Sums of squares for the gap of a qutrit chain with a matrix-product ground state

On an infinite chain with the states |0⟩, |1⟩, |2⟩, Ω has amplitudes ⋯A(s₁)A(s₂)⋯, where
A(0) = [[2,1], [1,1]]
A(1) = [[0,1], [2,1]]
A(2) = [[2,1], [2,0]]
In H = Σhᵢ, each h projects 2 adjacent sites on the kernel of their density matrix in Ω. Bound the bulk gap Δ.

All bounds are rounded outwards (lower ones down, upper ones up). The percentage width comes from the printed bounds, as does the percentage after “at least”, which is rounded down.

The entries of A(s₁)A(s₂) give the 2-site states that occur in Ω:
(1,1): 5|00⟩ + 2|01⟩ + 6|02⟩ + |10⟩ + 2|11⟩ + 2|12⟩ + 5|20⟩ + 2|21⟩ + 6|22⟩
(1,2): 3|00⟩ + 3|01⟩ + 2|02⟩ + |10⟩ + |11⟩ + 3|20⟩ + 3|21⟩ + 2|22⟩
(2,1): 3|00⟩ + 2|01⟩ + 4|02⟩ + 5|10⟩ + 2|11⟩ + 6|12⟩ + 4|20⟩ + 4|22⟩
(2,2): 2|00⟩ + 2|01⟩ + |02⟩ + 3|10⟩ + 3|11⟩ + 2|12⟩ + 2|20⟩ + 2|21⟩ + 2|22⟩
They span 4 of 9 dimensions. Products of length 2 span all 2×2 matrices and 3 sites have exactly 4 zero-energy states. So on any longer stretch those differ only by their end indices, and Ω is the infinite chain's only one. The range of h is the orthogonal complement, spanned by these vectors:
|00⟩ − |02⟩ − |10⟩ + |12⟩
2|00⟩ + |01⟩ − 2|20⟩ − |21⟩
|00⟩ − 2|02⟩ + |10⟩ − |11⟩ − |12⟩ − |21⟩ + 2|22⟩
3|00⟩ − 3|01⟩ + |02⟩ + |10⟩ + |21⟩ − 3|22⟩
|00⟩ + 2|01⟩ − |02⟩ − |10⟩ + 2|11⟩ − |12⟩ + 2|20⟩ − 4|21⟩ − |22⟩

The transfer map E(X) = ΣA(s)XA(s)ᵀ is [[8,4,4,3], [6,2,5,2], [6,5,2,2], [9,3,3,2]] on X₁₁,X₁₂,X₂₁,X₂₂. From (x + 3)(x + 1)(x − 1)(x − 17) = 0 its top eigenvalue is λ = 17, with left eigenvector L = [[6,3], [3,2]] and right R = [[23,18], [18,21]]. The next in modulus is −3, so the correlation length is 0.577.

One site has density matrix [[1996,1256,2021], [1256,838,1261], [2021,1261,2062]]/4896. A single mode Σₓe^(ikx)(Oₓ − ⟨O⟩)Ω is orthogonal to Ω, so Δ is at most its energy f/S, where f and S are the Fourier sums over all x of ⟨O₀†HOₓ⟩ and of the connected Cₓ = ⟨O₀†Oₓ⟩. Cₓ and S come from unrounded values:
O | ⟨O⟩ | C₀, C₁, C₂ | f | k | S | Δ ≤
|0⟩⟨0| | 0.408 | 0.241, −0.00141, 0.0000512 | 0.395 − 0.0361 cos k | 0 | 0.239 | 1.51
|0⟩⟨1| | 157/612 | 0.105, −0.00150, 0.00162 | 0.16548 − 0.011029 cos k | 0 | 0.10506 | 1.48
|0⟩⟨2| | 0.413 | 0.251, 0.00559, −0.000410 | 0.409 − 0.0120 cos k | 0 | 0.261 | 1.53
|1⟩⟨0| | 157/612 | 0.342, −0.00150, 0.00162 | 0.104 + 0.0149 cos k | π | 0.349 | 0.256
|1⟩⟨1| | 0.171 | 0.142, 0.0175, −0.00106 | 0.04741 + 0.007352 cos k | 0 | 0.1749 | 0.314
|1⟩⟨2| | 0.258 | 0.355, −0.0134, 0.00357 | 0.108 + 0.0101 cos k | π | 0.390 | 0.252
|2⟩⟨0| | 0.413 | 0.237, 0.00559, −0.000410 | 0.300 + 0.0244 cos k | π | 0.225 | 1.23
|2⟩⟨1| | 0.258 | 0.105, −0.0134, 0.00357 | 0.12559 + 0.0051082 cos k | π | 0.14012 | 0.860
|2⟩⟨2| | 0.421 | 0.244, 0.00909, −0.000534 | 0.312 + 0.00995 cos k | 0 | 0.261 | 1.24
Optimizing a plane wave of one tensor B that replaces the A's on 1, 2, 3, 4, 5 sites (8, 24, 72, 216, 648 parameters, 2 s) gives Δ ≤ 0.1154, 0.11429, 0.114185, 0.114176, 0.114175 at k = π.

Lower bounds. Let εₘ be the least nonzero level of m consecutive terms with open ends. Terms more than 1 apart commute, so their products are ≥ 0, and ‖h‖ ≤ 1. Squaring the block and adding its translates, as Knabe did, then gives Δ ≥ (mεₘ − 1)/(m − 1), which no length below makes positive. More flexibly, a semidefinite program makes Σᵢⱼhᵢhⱼ/(m − |i − j|) − γΣhᵢ/m + Y⊗1 − 1⊗Y ≥ 0 on the block, where Y acts on the excited states of m − 1 terms, within each class of strings that they connect. Over all translates Y cancels and only distant products are missing, so H² ≥ γH and Δ ≥ γ.
m | largest matrix | εₘ ≥ | unknowns in Y | γ | seconds
2 | 27 | 0.0840 | 15 | fails (≈ −0.23) | 0.01
3 | 81 | 0.0817 | 276 | 0.1131 | 0.1
4 | 243 | 0.0814 | 3003 | 0.114086 | 8

What mattered at m = 3. Each version of that inequality is limited by a worst block state (uncertified), whose products at distance 0, 1, … add up to about the best γ, in units of its energy. With Y = 0 it has 47, 50, 3% of its energy on successive terms, whereas Y forces equal shares.
version | products by distance | γ
Y = 0 | 1.000, −1.379, 0.009 | none
no products beyond distance 1 | 1.0000, −0.9106 | 0.0894
full | 1.000, −0.893, 0.006 | 0.1131

So 0.114086 ≤ Δ ≤ 0.114175, a width of 0.078% of the upper bound. The level ε₄ ≤ 0.0815, with 46, 50, 4, <1% of its energy on successive terms, lies at least 28% below Δ: the ends put it inside the bulk gap. A ring of 9 sites has gap 0.118 (uncertified), but these bounds are for the infinite chain.